Quantum bond vibrations in the dication of sesquifulvalene, C₁₂H₁₀²⁺

In a Su–Schrieffer–Heeger model without Coulomb terms, 10 π electrons in all, each of spin ½, move on 12 carbon atoms, bonded along 1–2–3–4–5–6–7–8–9–10–11–12–6, 1–5. The one-electron matrix h has −t on each of the 13 bonds, and each t is the coordinate of its own untruncated oscillator, with the potential (t − 1)²/κ and the quantum ω. In units of an unstrained bond's hopping, κ = 0.4 and ω = 0.05. Enclose the ground energy E, counted from the free oscillators' zero-point energy.

Bounds are rounded outwards (lower ones down, upper ones up), and both terms of a bond's energy are rounded so as to lower it. The tables' gaps come from the printed numbers.

At t = 1, det(x + h) = (x² + x − 1)(x³ + x² − 2x − 1)(x⁷ − 2x⁶ − 7x⁵ + 14x⁴ + 11x³ − 23x² − x + 5). The occupied Hückel levels are −2.284, −1.893, −1.354, −1.247, −0.618, which before rounding give −14.790. A Lewis structure that doubles 1–2, 3–4, 5–6, 7–8, 9–10, at t = 1.4, gives E ≤ −5·2.4 = −12.

At any geometry the electrons' energy is at least −tr|X| − 2μ, with X = h − μ, and tr|X| ≤ tr(A + XA⁻¹X)/2 for every matrix A > 0. That is quadratic in the t's, so H lies above a set of softened harmonic oscillators. For μ = 0 and a diagonal A, each atom adds −A/2. A bond gains −ct², with c the mean of 1/A on its two atoms, and its ground energy is −c/(1 − κc) + (ω/2)(√(1 − κc) − 1).
A = 1.9, as in McClelland's bound, gives E ≥ −12·0.95 − 13(0.6667 + 0.0028) = −20.1035. Better, take A = 1.8 on the ten atoms with two bonds and 2.2 on the two atoms with three bonds:
eight bonds of type 2–2: c = 5/9, 1 − κc = 7/9, energy −0.7143 − 0.003
four bonds of type 2–3: c = 50/99, 1 − κc = 79/99, energy −0.633 − 0.0027
one bond of type 3–3: c = 5/11, 1 − κc = 9/11, energy −0.5556 − 0.0024
So E ≥ −(10·1.8 + 2·2.2)/2 − 8·0.7173 − 4·0.6357 − 1·0.558 = −20.0392.

From above, relaxing the bonds to t = 1 + κp, with p the bond order, moves the levels to −2.77, −2.34, −1.65, −1.57, −0.92, at an elastic cost of 1.861. From the unrounded levels, that determinant gives E ≤ −16.635, and mixing in states with one phonon and one electron–hole pair gives E ≤ −16.657 (20 ms). The unrounded levels' HOMO–LUMO gap goes from 0.048 to 0.337. The tables give upper minus lower bound relative to the upper bound's gain over Hückel, here 1.867. The choice A = |X|, with μ at the Fermi level, makes the inequality exact at one geometry. At the relaxed one its diagonal is 1.54, 1.52, 1.52, 1.54, 1.76, 2.01, 1.64, 1.72, 1.69, 1.69, 1.72, 1.64. The first two rows are worked above, and the last bound is a separate certificate with a full matrix A.
A | E ≥ | gap
a number | −20.1035 | 185%
by number of bonds | −20.0392 | 181%
|X| with every t ≈ 1.23 | no bound: the oscillators are unstable | undefined
|X| at the relaxed geometry | no bound: the oscillators are unstable | undefined
optimized (60 ms) | −16.800 | 7.7%

The optimized A leaves frequencies of 0.10, 0.13, 0.65, 0.65, 0.69, 0.75, 0.77, 0.80, 0.83, 0.85, 0.86, 0.87, 0.88 times ω. Against the determinant it loses 0.165, 36% of that in the potential's minimum and 64% in zero-point energy, while the phonon admixture gains 0.022. Uncertified:
bonds | Hückel p | relaxed t | mean t in the lower bound
1–2, 3–4 | 0.85 | 1.35 | 1.25
1–5, 4–5 | 0.37 | 1.14 | 1.18
2–3 | 0.25 | 1.07 | 1.18
5–6 | 0.51 | 1.20 | 1.19
6–7, 6–12 | 0.53 | 1.22 | 1.22
7–8, 11–12 | 0.63 | 1.25 | 1.26
8–9, 10–11 | 0.66 | 1.27 | 1.26
9–10 | 0.57 | 1.23 | 1.24

one change | range of relaxed t | E ≥, relaxed A | E ≥, optimized A | E ≤ | gap
ω = 0.03 | as above | unstable | −16.757 | −16.649 | 5.8%
ω = 0.3 | as above | unstable | −17.241 | −16.736 | 26%
ω = 0.5 | as above | unstable | −17.528 | −16.782 | 37%
ω = 1 | as above | unstable | −18.143 | −16.869 | 61%
κ = 0.1 | 1.02 to 1.09 | unstable | −15.311 | −15.256 | 12%
κ = 0.2 | 1.04 to 1.17 | unstable | −15.808 | −15.722 | 9.2%
κ = 0.3 | 1.06 to 1.26 | unstable | −16.303 | −16.189 | 8.1%
κ = 1.2 | 1.11 to 2.09 | unstable | −20.821 | −20.439 | 6.8%
κ = 1.5 | 1.10 to 2.37 | unstable | −22.349 | −21.871 | 6.8%